Extended Bose–Hubbard model on the breathing kagome lattice at fixed chemical potential: moment bootstrap

Each site of the infinite breathing kagome lattice (up and down triangles share corners) holds any number of bosons, n = b†b. A site has 2 up bonds and 2 down bonds.
H = −Σ_up (b_i†b_j + h.c.) − ½ Σ_down (b_i†b_j + h.c.) + Σ_up n_i n_j + ½ Σ_down n_i n_j + 5 Σ n_i(n_i − 1) − 2 Σ n_i.
Bound e, the lowest energy per site over all particle numbers.

Bounds and proved ranges are rounded outwards (lower ends down, upper ends up). Gaps come from the rounded bounds.

For a first lower bound, dropping (b_i − b_j)†(b_i − b_j) ≥ 0 and n_i n_j ≥ 0 from every bond leaves 5n(n − 1) − 5n on each site. For n = 0, 1, 2, … this convex function starts 0, −5, 0, 15, so e ≥ −5.

Trial states give the upper bounds −1.693 from a mean-field product with ⟨n⟩ = 0.64 and |⟨b⟩| = 0.68; −1.843 from a product of clusters of 3 sites.

The bootstrap works with the moments of a large periodic lattice's ground state, which stays a ground state when averaged over the space group, complex conjugation and the global phase. Let 1 be a neighbour of site 0 across an up bond and 2 be a neighbour across a down bond, and average over the choices. Then
e = −2⟨n⟩ + 5⟨b†²b²⟩ − 2⟨b₀†b₁⟩ − ⟨b₀†b₂⟩ + ⟨n₀n₁⟩ + ½⟨n₀n₂⟩.
Minimizing this under constraints that the ground state obeys gives a lower bound. For any operators O, the matrix ⟨O†O′⟩ is positive (positivity), and ⟨[H, O]⟩ = 0 (stationarity). As no O can lower the energy, the matrix G(O, O′) = ½⟨O†[H, O′] + O′†[H, O]⟩ is positive too (stability). For example,
G(b, b) = 2⟨n⟩ − 10⟨b†²b²⟩ + 2⟨b₀†b₁⟩ + ⟨b₀†b₂⟩ − 2⟨n₀n₁⟩ − ⟨n₀n₂⟩
G(b†, b†) = −2 + 21⟨n⟩ + 10⟨b†²b²⟩ − 2⟨b₀†b₁⟩ − ⟨b₀†b₂⟩ + 2⟨n₀n₁⟩ + ⟨n₀n₂⟩
G(n, n) = 2⟨b₀†b₁⟩ + ⟨b₀†b₂⟩
G(b², b²) = −6⟨b†²b²⟩ − 20⟨b†³b³⟩ + 4⟨b₀†²b₀b₁⟩ + 2⟨b₀†²b₀b₂⟩ − 4⟨b₀†²b₁†b₀²b₁⟩ − 2⟨b₀†²b₂†b₀²b₂⟩
G(b†b², b†b²) = −8⟨b†²b²⟩ − 28⟨b†³b³⟩ − 10⟨b†⁴b⁴⟩ + 4⟨b₀†²b₀b₁⟩ + 2⟨b₀†²b₀b₂⟩ − 2⟨b₀†²b₁†b₀²b₁⟩ − ⟨b₀†²b₂†b₀²b₂⟩ + 2⟨b₀†³b₀²b₁⟩ + ⟨b₀†³b₀²b₂⟩ − 2⟨b₀†³b₁†b₀³b₁⟩ − ⟨b₀†³b₂†b₀³b₂⟩
G(b†², b†²) = 12 + 156⟨n⟩ + 126⟨b†²b²⟩ + 20⟨b†³b³⟩ − 8⟨b₀†b₁⟩ − 4⟨b₀†b₂⟩ + 16⟨n₀n₁⟩ + 8⟨n₀n₂⟩ − 4⟨b₀†²b₀b₁⟩ − 2⟨b₀†²b₀b₂⟩ + 4⟨b₀†²b₁†b₀²b₁⟩ + 2⟨b₀†²b₂†b₀²b₂⟩
G(b, b†b²) = −8⟨b†²b²⟩ − 10⟨b†³b³⟩ + 2⟨b₀†²b₀b₁⟩ + ⟨b₀†²b₀b₂⟩ − 2⟨b₀†²b₁†b₀²b₁⟩ − ⟨b₀†²b₂†b₀²b₂⟩

The first rung is positivity for the operators 1, b₀², b₀³, and b, b† and n on site 0 and its 4 neighbours. Later rungs add stationarity and stability, which grow with the moments in use, and these groups of operators with their adjoints (not counting any that the first rung has):
hops (8 operators): b_i†b_j, n_j on bonds at site 0
far (44 operators): b within three steps
two-step (28 operators): b_i†b_k for two-step paths that contain site 0, other than the hops
cubics (42 operators): b_i, n_i b_i, n_i b_j, b_i†b_j² on the hops' bonds
pairs (17 operators): b_i², b_i b_j there
quartics (25 operators): b_i†²b_i², b_i†²b_i b_j, n_i n_j there
integers: ⟨O†(n₀ − m)(n₀ − m − 1)O′⟩ is positive, for m = 0…3 and O of degree 2 or less
Each dual certificate is checked in interval arithmetic. Its residual is controlled by a priori bounds ⟨b†ᵏbᵏ⟩ ≤ 1.5, 0.75, 0.39, 0.26, … for k = 1, 2, …, which follow from G(bᵏ, bᵏ) ≥ 0.

Each row keeps the earlier constraints. Where there was a choice, the first column shows the gap that each candidate would leave, and the best was taken. Gaps to −1.843 are relative to the size of the best trial state's hopping energy, which is 1.44.
gap if added | added | moments | largest matrix | e ≥ | gap | seconds (other candidates excluded)
– | first rung | 11 | 6 | −3.501 | 115% | 0.04
– | stationarity and stability | 42 | 6 | −3.501 | 115% | 0.02
hops 41%, far 115%, two-step 60%, cubics 21%, pairs 115%, quartics 115%, integers 115% | cubics | 120 | 26 | −2.142 | 21% | 0.05
hops 19%, far 18%, two-step 19%, pairs 18%, quartics 20%, integers 21% | far | 404 | 48 | −2.096 | 18% | 0.3
hops 17%, two-step 17%, pairs 16%, quartics 16%, integers 18% | pairs | 496 | 48 | −2.078 | 16% | 0.5
hops 16%, two-step 16%, quartics 15%, integers 15% | integers | 770 | 48 | −2.053 | 15% | 1
hops 14%, two-step 14%, quartics 13% | quartics | 816 | 48 | −2.032 | 13% | 1
hops 11%, two-step 11% | hops | 2524 | 48 | −1.998 | 11% | 15
– | two-step | 2649 | 67 | −1.968 | 8.7% | 24
The last rung has 199 stationarity equations. Its gap is 18% without stability, 12% without quartics, 11% without hops, 11% without cubics, 11% without two-step, 10% without far, 9.0% without integers and still 8.7% without stationarity or without pairs.

Some optimal moments of the first and last rungs follow. They are uncertified, and quantities at an optimum use their unrounded values. Extremizing a moment on the last rung, with the energy held below the best trial state's, proves a range for it. A dash marks a first-rung moment that isn't in e, or a range that wasn't calculated.
moment | first rung | last rung | proved range
⟨n⟩ | 1.00 | 0.67 | 0.54 to 0.79
⟨b†²b²⟩ | 0.000 | 0.069 | 0.031 to 0.101
⟨b₀†b₁⟩ | 1.00 | 0.54 | 0.41 to 0.59
⟨b₀†b₂⟩ | 1.000 | 0.453 | –
⟨n₀n₁⟩ | 1.000 | 0.360 | –
⟨b†³b³⟩ | – | 0.002 | –
At the last optimum, G(b, b†b²)² ≤ G(b, b) G(b†b², b†b²) reads 0.213² ≤ 1.06 × 0.196. The density is strictly between 0 and 1, which excludes a Mott insulator of integer filling. In all, −1.968 ≤ e ≤ −1.843. Fitted to the last rung's moments, the operator A ≈ b₀ + 2.1n₀b₀ − 0.53 Σ_up b_j − 0.22 Σ_down b_j + 0.0095n₀ Σ_up b_j − 0.0003n₀ Σ_down b_j − 0.22 Σ_up n_j b_j + 0.094 Σ_down n_j b_j has ⟨A†A⟩ = 0.0016 before rounding, against 0.67 for its first term alone, so its square is a nearly tight constraint.

With stationarity, stability, cubics, far and pairs added, at other chemical potentials:
coefficient of Σ n | e ≥ | trial state's e | ⟨n⟩
1/2 | −0.68 | −0.53 | 0.25 to 0.55
−9/2 | −4.14 | −3.76 | 0.69 to 1.10
−7 | −6.73 | −6.17 | 0.86 to 1.31